Closed-form bounds for a benzenoid C₃₀H₁₈ hydrocarbon of seven rings in the Hubbard model

The molecule is C₃₀H₁₈, with the SMILES c1ccc2c(c1)ccc1c2c2ccc3ccccc3c2c2ccc3ccccc3c12. Its 30 carbons, numbered in that order, have one π orbital each, and the 36 bonds are 1–2–3–4–5–6, 7–8–…–30, 1–6, 4–10, 5–7, 9–30, 11–20, 14–19, 21–30 and 24–29. The Hamiltonian is H = −t Σ hᵢⱼ + U Σ nᵢ↑nᵢ↓, where hᵢⱼ = Σσ (c†ᵢσ cⱼσ + h.c.) hops along a bond. Here t = 1 and U = 8, so energies are in units of t.

We bracket E₀, the lowest energy of this finite lattice model with 30 π electrons, from the bond graph and its spectrum. Working figures are rounded, while bounds come from interval arithmetic.

Bounds are rounded outwards (lower ones down, upper ones up), and working figures to the nearest. Gaps and percentages come from the printed bounds, and a percentage after “at least” is rounded down.

The graph is bipartite, with the 15 atoms 1, 3, 5, 8, 10, 12, 14, 16, 18, 20, 22, 24, 26, 28 and 30 on one sublattice and 15 on the other, so by Lieb's theorem the ground state has spin 0. Its adjacency matrix A has no zero eigenvalues, and the eigenvalues are ±x, where y = x² solves y¹⁵ − 36y¹⁴ + 576y¹³ − … − 1225 = 0. So x = 2.6268, 2.2870 (twice), 1.9150, 1.6539 (twice), 1.3848, 1.3249 (twice), 1 (three times), 0.7178 and 0.5279 (twice). Dropping the repulsion gives E₀ ≥ −2Σx ≥ −42.464.

At half filling the repulsion equals 4Σ(nᵢ − 1)². Give each atom all of its repulsion and half of each hop. Its d neighbours act as one orbital with hopping √d/2, so that star's lowest energy is 2 − √(4 + d). With 18 of degree 2 and 12 of degree 3, E₀ ≥ −18×0.4495 − 12×0.6458 = −15.8406.

Langer and Mattis's bound splits H − 60 by spin, into two copies of Tσ + 2Σsᵢ(nᵢσ − ½), where Tσ is one spin's hopping and sᵢ = 2nᵢ,−σ − 1 = ±1 is conserved. With s the diagonal matrix of those signs, each is at least −½tr√(A² + 4 − 2(As + sA)). Changing sign on one sublattice reverses only the last term, so by concavity it can be dropped:
E₀ ≥ 60 − tr√(A² + 4) ≈ 60 − 2(3.3015 + 2×3.0382 + 2.7690 + 2×2.5953 + 2.4326 + 2×2.3990 + 3×2.2361 + 2.1249 + 2×2.0685) = −15.0766, and the certified bound is E₀ ≥ −15.077.

Counting closed walks avoids the eigenvalues. From tr A² = 72, Jensen's inequality gives E₀ ≥ 60 − 30√(12/5 + 4) ≥ −15.895. The graph has 36 bonds, 54 two-bond paths, 84 three-bond paths, 12 three-armed stars and seven 6-cycles, so tr A⁴ = 2×36 + 4×54 = 288 and tr A⁶ = 2×36 + 12×54 + 6×84 + 12×12 + 12×7 = 1452. The Gauss rule with these moments of y = x² has nodes at the roots of 48y² − 317y + 300, 1.145 and 5.459, with weights 21.272 and 8.728. It can only overestimate √(y + 4), whose fourth derivative is negative, so E₀ ≥ −15.094, which recovers 98% of the 0.818 that Jensen lost.

For upper bounds, let the two spins fill the negative levels of −A with opposite staggered potentials ±Δ. At Δ = 3.7, with ω = √(x² + Δ²), each eigenvalue ±x contributes −x²/ω to the hopping energy and Δ/ω to the total staggered moment.

x | eigenvalues | ω | x²/ω | Δ/ω
2.6268 | 2 | 4.5376 | 1.5206 | 0.8154
2.2870 | 4 | 4.3498 | 1.2024 | 0.8506
1.9150 | 2 | 4.1662 | 0.8802 | 0.8881
1.6539 | 4 | 4.0528 | 0.6749 | 0.9129
1.3848 | 2 | 3.9507 | 0.4854 | 0.9365
1.3249 | 4 | 3.9301 | 0.4466 | 0.9415
1.0000 | 6 | 3.8328 | 0.2609 | 0.9654
0.7178 | 2 | 3.7690 | 0.1367 | 0.9817
0.5279 | 4 | 3.7375 | 0.0746 | 0.9900

The hopping energy is −17.2052, and the moment per atom is m = 0.92719. Each atom's double occupancy is (1 − mᵢ²)/4, and uneven moments only lower the total, so this spin-density wave's repulsion is at most 60(1 − m²) ≈ 8.4191, and E₀ ≤ −8.786. A self-consistent unrestricted determinant reaches −8.797, with |n↑ − n↓| = 0.94 (1, 2, 3, 6, 7, 8, 12, 13, 15, 16, 17, 18, 22, 23, 25, 26, 27, 28) and 0.91 (4, 5, 9, 10, 11, 14, 19, 20, 21, 24, 29, 30) on the atoms in brackets.

A product of singlets puts the six-electron ground state on the hexagons {1, 2, 3, 4, 5, 6}, {9, 10, 11, 20, 21, 30}, {14, 15, 16, 17, 18, 19} and {24, 25, 26, 27, 28, 29} (at most −2.0481 each) and the two-electron one on 7–8, 12–13 and 22–23 (4 − √20 = −0.4721 each). The other nine bonds average to zero, so E₀ ≤ −9.608.

With the product of singlets, −15.077 ≤ E₀ ≤ −9.608, a gap of 57% of that state's binding energy from separate atoms. A matrix-product state of bond dimension 200 reaches −11.232, so at least 29% of that gap is on the upper side. Redoing the closed-form constructions at other U, with Δ retuned (to 0, the free determinant, for U ≤ 2), gives:

U | E₀ ≥ | ≤ spin-density wave | ≤ product of singlets | gap to the best of these
0.5 | −38.922 | −38.713 | −34.397 | 0.54%
1 | −35.783 | −34.963 | −31.089 | 2.3%
2 | −30.558 | −27.463 | −25.345 | 11%
4 | −23.184 | −16.507 | −17.160 | 35%
16 | −8.511 | −4.472 | −4.979 | 71%